A two-electron InSb quantum dot in a magnetic field

Two electrons move in a continuous plane with ħω₀ = 10 meV of parabolic confinement and a perpendicular field of 0.8 T. InSb is modelled by one band with m* = 0.014, dielectric constant 16.8 and |g*| = 51, taking 1 hartree = 27211.4 meV and μ_B = 0.057884 meV/T as exact. Is the ground state a singlet or a triplet?

Bounds on ε, on energies and on the fields at which levels change order are rounded outwards (lower ones down, upper ones up). Percentages come from the printed bounds.

In meV, ½ħω_c = 0.057884 × 0.8/0.014 = 3.3076571, ħω = √(10² + 3.3076571²) = 10.532834, and the effective hartree is 27211.4 × 0.014/16.8² = 1.3497718. So the relative motion is p² + r²/4 + λ/r with λ = √(1.3497718/10.532834) = 0.35797900. If λ/r raises its lowest level of angular momentum m by ε, the energy is 10.532834(2 + m + ε) − 3.3076571m, less 51 × 0.057884 × 0.8 = 2.361667 for the triplets of odd m. Only m ≥ 0 can win.

In the free state, Bazley gives ε ≥ min(λ/⟨r⟩, 2), and first order ε ≤ λ⟨r⟩/(2m + 1). The tangent 1/r ≥ 3/2a − r²/2a³ leaves an oscillator.
m | ⟨r⟩ | Bazley | a | tangent | first order
0 | √(π/2) | 0.285 | 1.5 | 0.3580 + 1(√0.7879 − 1), so 0.245 | 0.449
1 | (3/2)√(π/2) | 0.190 | 2 | 0.2685 + 2(√0.9105 − 1), so 0.176 | 0.225
2 | (15/8)√(π/2) | 0.152 | 2.5 | 0.2148 + 3(√0.9542 − 1), so 0.145 | 0.169

Now let f be that state times n powers of r. Rayleigh–Ritz gives upper bounds, and the inner projection λ/r ≥ λ|g⟩⟨g|r|g⟩⁻¹⟨g|, on the functions g = (free Hamiltonian − energy)f, gives lower ones.
m | at λ = 0 | simple bounds | n = 8
0 | 21.066 | [24.067, 25.795] | [25.37624, 25.37625]
1 | 25.929 | [27.930, 28.300] | [28.24910, 28.24911]
2 | 35.516 | [37.117, 37.297] | [37.27331, 37.27332]
The tangent at a = 2.9 puts m = 3 above 41.706 even with the Zeeman term, and rises by about 7.1 for each further m. So the ground state is the m = 0 singlet, with the m = 1 triplet 2.87285 to 2.87287 meV higher. The simple bounds already decide among the listed m.

The first five m have these energies at other fields, where a higher m may lie lower.
B (T) | ħω | λ | m = 0 | m = 1 | m = 2 | m = 3 | m = 4
0 | √(100 + 0²) = 10.00 | 0.3674 | [24.190, 24.191] | [32.259, 32.260] | [41.711, 41.712] | [51.431, 51.432] | [61.254, 61.255]
0.2 | √(100 + 0.8269²) = 10.03 | 0.3668 | [24.266, 24.267] | [30.948, 30.949] | [40.197, 40.198] | [48.533, 48.534] | [58.153, 58.154]
0.4 | √(100 + 1.6538²) = 10.136 | 0.3649 | [24.493, 24.494] | [29.847, 29.848] | [38.959, 38.960] | [45.978, 45.979] | [55.462, 55.463]
1.2 | √(100 + 4.9615²) = 11.163 | 0.3477 | [26.774, 26.775] | [27.375, 27.376] | [36.539, 36.540] | [38.901, 38.902] | [48.458, 48.459]
1.6 | √(100 + 6.615²) = 11.99 | 0.3355 | [28.604, 28.605] | [27.109, 27.110] | [36.605, 36.606] | [36.949, 36.950] | [46.853, 46.854]
2.4 | √(100 + 9.923²) = 14.09 | 0.3095 | [33.219, 33.220] | [27.944, 27.945] | [38.539, 38.540] | [35.285, 35.286] | [46.324, 46.325]

These selected pairs of levels provably change order:
m | n | between (T) | width/upper end | time
0 and 1 | 2 | 1.306 and 1.332 | 2.0% | 0.32 s
0 and 1 | 3 | 1.3111 and 1.3133 | 0.17% | 0.31 s
0 and 1 | 4 | 1.31144 and 1.31165 | 0.016% | 0.29 s
0 and 1 | 6 | 1.31146 and 1.31147 | 0.00076% | 0.28 s